A two-dimensional donor with Rashba coupling, in an in-plane Zeeman field

In effective atomic units, H = ½p² + ½(σ_xp_y − σ_yp_x) − σ_x − 1/r, with Pauli matrices σ. Enclose E, the lowest level with even parity under x → −x combined with σ_x, in the 2D continuum.

Bounds are rounded outwards (lower ones down, upper ones up), and each ε up to which W ≥ 0 is proved is rounded down. Gaps and percentages come from the printed numbers.

Without the attraction, H₀ has the lowest band ½p² − √((½p_y − 1)² + (½p_x)²). At its minimum the spin lies along the field, and the energy is E₀ = −0.5²/2 − 1 = −1.125. Below, a label (m, spin) stands for its normalized projection on the mirror sector, so that m = 0 with ↑ has the spinor (|↑⟩ + |↓⟩)/√2.

Absorbing the coupling into a matrix gauge field costs at most (0.25 + 0.25)/2, so the diamagnetic inequality gives E ≥ −2 − 0.25 − 1 = −3.25. Giving 0.395p² to the attraction puts its lowest level in this sector, n = 1/2, at −2/0.79. Then the band of H₀ − 0.395p² starts at −0.5²/0.42 − 1 = −67/42. Together, E ≥ −4.127. From above, the trial function e^(−λr) with n, m, spin = 1/2, 0, ↑ has ⟨H⟩ = 0.5λ² − 2λ − 1, and λ = 2 gives E ≤ −3.

To prove E ≥ ε, show that H − ε has no negative eigenvalue. For a share t of the kinetic energy, write H − ε = [t(p² + λ²)/2 − 1/r] + W. The bracket is diagonal in the Sturmians, which are Coulomb functions with the common exponent λ and ⟨1/r⟩ = 1. Its entries are tλn − 1, with n = radial nodes + |m| + ½, so only the first few are negative. If W ≥ 0, then W ≥ WP(PWP)⁻¹PW for any projector P (Aronszajn), and with P on a few Sturmians that leaves a finite matrix. For one function φ, with w = ⟨s, Wφ⟩ on each Sturmian s, the determinant changes sign, so that one negative eigenvalue is lifted, if ⟨φ, Wφ⟩ + Σw²/(tλn − 1) < 0. Sturmians left out of a table have w = 0.

Take t = 0.73, λ = 2.2 and ε = −3.276. Then the band of H₀ − 0.365p² starts at −0.5²/0.54 − 1 = −79/54. That is at least ε + tλ²/2 = −1.5094, so W ≥ 0. For the single Sturmian φ with n, m, spin = 1/2, 0, ↑,
  Wφ = [0.297/r + 0.856 + ½(σ_xp_y − σ_yp_x) − σ_x]φ.
The table has each operator's element between s and φ at λ = 1. By scaling, w is their sum with the weights 0.856/2.2 ≈ 0.38909, 0.5 and −1/2.2 ≈ −0.45455, plus 0.297 for s = φ.
s (n, m, spin) | overlap | σ_xp_y − σ_yp_x | σ_x | w | tλn − 1 | w²/(tλn − 1)
1/2, 0, ↑ | 1/2 | 0 | 1/2 | 0.2643 | −0.197 | −0.3546
3/2, 0, ↑ | −1/2 | 0 | −1/2 | 0.03273 | 1.409 | 7.6e-4
3/2, 1, ↓ | 0 | √2/2 | 0 | 0.3536 | 1.409 | 0.08874
The last column and ⟨φ, Wφ⟩ = 0.2643 add up to −8.0e-4 < 0. That lifts the bracket's only negative entry, so E ≥ −3.276.

A mixture φ = Σ c·s does better, at t = 0.6, λ = 2.5 and ε = −3.21. Then the band of H₀ − 0.3p² starts at −0.5²/0.8 − 1 = −1.3125. That covers ε + tλ²/2 = −1.335. With ⟨X⟩ for ⟨s, Xφ⟩ at λ = 2.5,
  w = ⟨s, Wφ⟩ = ·n·c + 0.085⟨1⟩ + 0.5⟨σ_xp_y − σ_yp_x⟩ − ⟨σ_x⟩.
s (n, m, spin) | c | ⟨1⟩ | ⟨σ_xp_y − σ_yp_x⟩ | ⟨σ_x⟩ | w | tλn − 1 | w²/(tλn − 1)
1/2, 0, ↑ | 10 | 2.2000 | −0.70711 | 2.2000 | 2.6334 | −0.25 | −27.739
3/2, 0, ↑ | −1 | −2.6000 | 0 | −2.6000 | 0.87900 | 1.25 | 0.61811
3/2, 1, ↑ | 0 | 0 | 0 | −0.60000 | 0.60000 | 1.25 | 0.28800
3/2, 1, ↓ | −1 | −0.60000 | 7.0711 | 0 | 1.9846 | 1.25 | 3.1509
5/2, 0, ↑ | 0 | 0.400000 | 0.707107 | 0.400000 | −0.012447 | 2.75 | 5.63e-5
5/2, 1, ↑ | 0 | 0 | 0 | 0.34641 | −0.34641 | 2.75 | 0.0436
5/2, 1, ↓ | 0 | 0.346410 | −1.22474 | 0 | −0.58293 | 2.75 | 0.124
Here Σ cw = 23.47 and the last column sums to −23.51. Their total is negative, so E ≥ −3.21.

Now P takes all Sturmians with n ≤ N. The upper bound is Rayleigh–Ritz's in the same shells, with its own λ, and both are checked in interval arithmetic.
N | functions | λ | t | lower | upper | gap/binding | seconds, given λ
1/2 | 1 | 2.1 | 0.77 | −3.271 | −3.00 | 0.13 | 0.009
3/2 | 4 | 2.4 | 0.64 | −3.1974 | −3.1922 | 0.0025 | 0.009
5/2 | 9 | 2.4 | 0.64 | −3.196120 | −3.19595 | 8.2e-5 | 0.009
9/2 | 25 | 2.4 | 0.64 | −3.196085417 | −3.196085349 | 3.3e-8 | 0.01
The binding energy obeys 2.071085349 ≤ E₀ − E ≤ 2.071085417, and relative gaps use its lower end. The earlier lower bounds fall short of the best upper one by 2.6% (diamagnetic inequality), 45% (shared kinetic energy), 3.9% (one-function projection) and 0.67% (mixture).

Perturbation theory from −2 adds −1 at first order, and −0.25 (|m| = 1) at second order. Its total, −3.2500, is below the best lower bound by 2.6% of the binding energy.

At N = 5/2 and λ = 2.4, a small t leaves more Sturmians with tλn < 1, and a large t makes W ≥ 0 fail sooner:
t | 1/(tλ) | W ≥ 0 is proved up to ε = | lower
0.06 | 6.94 | −1.306 | none found
0.2 | 2.08 | −1.733 | −3.1972
0.4 | 1.04 | −2.361 | −3.19629
0.64 | 0.651 | −3.191 | −3.196120
0.81 | 0.514 | −3.991 | −3.991

The best Ritz function's moments (uncertified), with the first trial's in brackets, are ⟨1/r⟩ ≈ 4.06 (4.00), ⟨r⟩ ≈ 0.490 (0.500), ⟨σ_xp_y − σ_yp_x⟩ ≈ −0.774 (0) and ⟨σ_x⟩ ≈ 0.974 (1.00). The weights of abs(m) = 0, 1 and 2 are 0.9462, 0.0536 and 1.9e-4.

Varying the Zeeman field:
Zeeman field | E₀ | binding at least | at most
0 | −0.125 | 2.1149 | 2.1150
0.5 | −0.625 | 2.0872 | 2.0873
1 | −1.125 | 2.0710 | 2.0711
2 | −2.125 | 2.0525 | 2.0526
4 | −4.125 | 2.0351 | 2.0352

The sector's lowest level of H + gσ_x is concave in g, and its slope is the mean ⟨σ_x⟩. So the chords between lower bounds at ±g and E ≤ −3.196085349 enclose that mean.
g | lower at g | lower at −g | mean ≥ | ≤
0.3 | −2.904911072 | −3.489148164 | 0.9705 | 0.9769
0.03 | −3.166871123 | −3.225318293 | 0.97380 | 0.97444
0.003 | −3.193163140 | −3.199007880 | 0.97406 | 0.97418